Ground state of 12 particles with the logarithmic repulsion −ln r in a 2D harmonic trap

12 identical classical particles move in 2 dimensions, each with the energy U = ρ²/2 at distance ρ from the centre. Each of the 66 pairs adds v = −ln r, with r the straight-line distance. Enclose the lowest energy E₀ over all configurations.

Bounds, including the cost of any other n, are rounded outwards (lower ones down, upper ones up). Gaps come from the printed bounds.

The tangent in r² at r = 3.47 gives v ≥ −0.74416 − 0.041526r² (rounded outwards). As Σ_pairs r² ≤ 12 Σρ², each particle is left with U − 0.498312ρ² ≥ 0, and E₀ ≥ −49.12. A regular 12-gon at ρ = 2.35 has the distances 1.216, 2.35, 3.323, 4.07, 4.54, 4.7. Unrounded, they give v = −0.19594, −0.85442, −1.2010, −1.4037, −1.5129, −1.5476, with U = 2.76125, so E₀ ≤ −38.16.

The best of 600 numerical descents (3 mirror lines), with its particles grouped by ρ, and with distances and energies from the unrounded positions:
particles | ρ | azimuths φ (°) | nearest r | ΣU | Σv within
3 | 1.023 | 60 180 300 | 1.772 | 1.5695 | −1.7158
9 | 2.54 to 2.69 | 0 39 81 120 159 201 240 279 321 | 1.751 | 31.4305 | −44.8695
Pairs between rows add −26.2671. The total, verified and rounded up, gives E₀ ≤ −39.8524.

Let K(x, x′) = Σ_m K_m(ρ, ρ′) cos m(φ − φ′). If each K_m is a positive semidefinite form in a few functions of ρ, then Σ_ij K, with i = j included, is a sum of squares. Subtracting it and sharing the one-body terms among the pairs gives E₀ ≥ 66 min [v − 2K(x, x′) + W(x) + W(x′)] with W = [U − K(x, x)]/11. With functions adapted to the trial configuration above, a semidefinite program picks K at sampled positions, and the minimum is then bounded rigorously on small cells, and far out by the growth of U. Its dual, the relaxed optimum, is a pair distribution that no configuration need have. The table gives its (uncertified) particle count and mean ρ in zones cut midway between the rows above. Gaps are relative to 12a|v′(a)| = 12.0, with a = 1.75 the median nearest distance.
functions for m = 0, 1, … | relaxed optimum | lower bound | gap | seconds
3 1 1 1 | 5.86 at 1.46, 6.14 at 2.94 | −42.05 | 18% | 6.5
4 2 2 1 1 | 2.5 at 0.94, 9.5 at 2.55 | −40.470 | 5.1% | 5.9
5 3 3 2 2 1 1 1 | 3.17 at 1.1, 8.83 at 2.65 | −39.9025 | 0.42% | 9.0
6 5 4 4 3 3 2 2 2 1 1 1 | 2.99 at 1.02, 9.01 at 2.64 | −39.8575 | 0.043% | 11
8 7 6 6 5 5 4 4 3 3 3 2 2 2 1 1 | 3 at 1.02, 9 at 2.64 | −39.8560 | 0.030% | 12

A harmonic costs nothing on a thin ring where its own sum vanishes. On the trial's largest row, the unrounded angles give Σ_ij cos m(φ − φ′) = 0, 0, 0.08, 0, 0, 0.31, 0, 0, 79.53, 0, 0, 1.47, 0, 0 for m = 1 to 14. Most of the best kernel's gap of 0.0036 is lost in passing from sampled positions to whole cells.

The number n of particles with ρ < 1.8125 is 3 in the trial and 3 in the best kernel's relaxed optimum. Once n is fixed, pairs with two, one or no particles there can have separate minima. For n = 3 a new kernel gives 3 × (−0.6122116) + 27 × (−0.6030407) + 36 × (−0.603783) ≥ −39.8550. One more kernel is made for n = 0 to 2 together and one for n = 4 to 12 together (32 s in all), and each n takes the best bound from any kernel, the earlier ones included:
n | E, at least
0 | −39.5920
1 | −39.6646
2 | −39.7626
3 | −39.8550
4 | −39.7909
5 | −39.7035
6 to 12 | −39.6155
Every ground state thus has n = 3, and any other n costs at least 0.061 more. In all, −39.8550 ≤ E₀ ≤ −39.8524, a gap of 0.022% against the tangent's 77%.